The spin of six strongly repelling electrons on a seven-site cluster with 13 bonds

The seven sites have one orbital each, and the 13 bonds are 1–2–…–7, 1–3, 1–5, 1–7, 2–4, 2–6, 3–6 and 4–7. The Hamiltonian is H = −t Σ hᵢⱼ + U Σ nᵢ↑nᵢ↓, where hᵢⱼ = Σσ (c†ᵢσ cⱼσ + h.c.) hops along a bond. Here t = 1, so energies are in units of t.

This finite Hubbard model holds six electrons, and E(S) is its lowest energy with total spin S. Which spin does the ground state have at large U, and from which U on can that be proved?

Each U that suffices for the proof is rounded up, as are bounds marked ≤. Ratios come from the printed numbers.

The one-electron levels are −3.76437, −0.48980, 0 (three times), 1 and 3.25417. The fully polarized state fills the lowest six, for an energy of −3.2542 at any U. There is one hole, and the product of the matrix elements −t is negative around the loop through sites 1, 2 and 3, so Nagaoka's sign condition fails. Let T be the hopping, P project on states with no doubly occupied site, and Q = 1 − P. At U = ∞ only PTP is left.

S | multiplets in P | in Q | lowest of T | lowest of PTP
0 | 35 | 455 | −8.5083 | −2.7734
1 | 63 | 525 | −8.5083 | −3.1413
2 | 35 | 105 | −8.0185 | −3.4142
3 | 7 | 0 | −3.2542 | −3.2542

The quintet wins at U = ∞, and since that state feels no repulsion, its energy E* ≈ −3.4142 is an upper bound at every U. For another spin, let γ be the height of PTP above E*, and κ the depth of T below E*, so that Q(H − E*)Q ≥ U − κ. With B = QTP, the Schur complement shows that this spin lies above E* once U > κ + ‖B(PTP − E*)⁻¹B†‖, and more crudely once U > κ + ‖B‖²/γ. For S = 1 the crude value is about 5.0941 + 25.00/0.2729. Keeping all of QHQ gives the exact U at which the spin passes E*. Each value is rounded up and verified (0.3 s in all), and covers every larger U. S = 3 has no states in Q, and stays above E*.

S | κ | γ | ‖B‖² | U that suffices: crude | with the resolvent | with all of QHQ
0 | 5.0941 | 0.6408 | 28.94 | 50.3 | 35.8 | 28.7
1 | 5.0941 | 0.2729 | 25.00 | 96.8 | 71.9 | 65.7

So the ground state is a quintet for every U ≥ 65.7. The crude test asks for 1.47 times that, and the resolvent for 1.09 times. The quintet's own energy is lower at finite U, and an upper bound found at one U holds for all smaller U. Using it in place of E* extends the proof a step at a time.

from U | E(2) ≤ | first other spin to reach it | proved down to U
65.7 | −3.6087 | 1 | 37.9
37.9 | −3.7509 | 1 | 28.8
28.8 | −3.8565 | 1 | 24.4
24.4 | −3.9354 | 1 | 21.8
21.8 | −3.9967 | 1 | 20.1
20.1 | −4.0451 | 1 | 19
19 | −4.0810 | 1 | 18.2
18.2 | −4.1096 | 1 | 17.6

Together these prove S = 2 for all U ≥ 17.6, where we stop. Uncertified values of E(S) − E*, for the spins that depend on U, are:

U | S = 0 | S = 1 | S = 2
2 | −3.422 | −3.586 | −3.388
5 | −2.263 | −2.310 | −2.166
10 | −1.206 | −1.307 | −1.230
20 | −0.327 | −0.586 | −0.634
50 | 0.320 | −0.084 | −0.255
100 | 0.479 | 0.093 | −0.128
200 | 0.559 | 0.183 | −0.064

Other electron numbers N < 7 go the same way.

N | E* | other S | κ | γ | ‖B‖² | U with the resolvent | with all of QHQ
2 | −6.3039 (S = 0) | 1 | −2.0497 | 2.0497 | 0.00 | 0 | 0
3 | −5.9928 (S = 1/2) | 3/2 | −1.7386 | 1.7386 | 0.00 | 0 | 0
4 | −5.3416 (S = 1) | 0 | 3.1667 | 0.0519 | 22.36 | 277 | 270
4 | the same | 2 | −1.0874 | 1.0874 | 0.00 | 0 | 0
5 | −4.7086 (S = 3/2) | 1/2 | 3.7997 | 0.0690 | 25.22 | 203 | 197
5 | the same | 5/2 | −0.4544 | 0.4544 | 0.00 | 0 | 0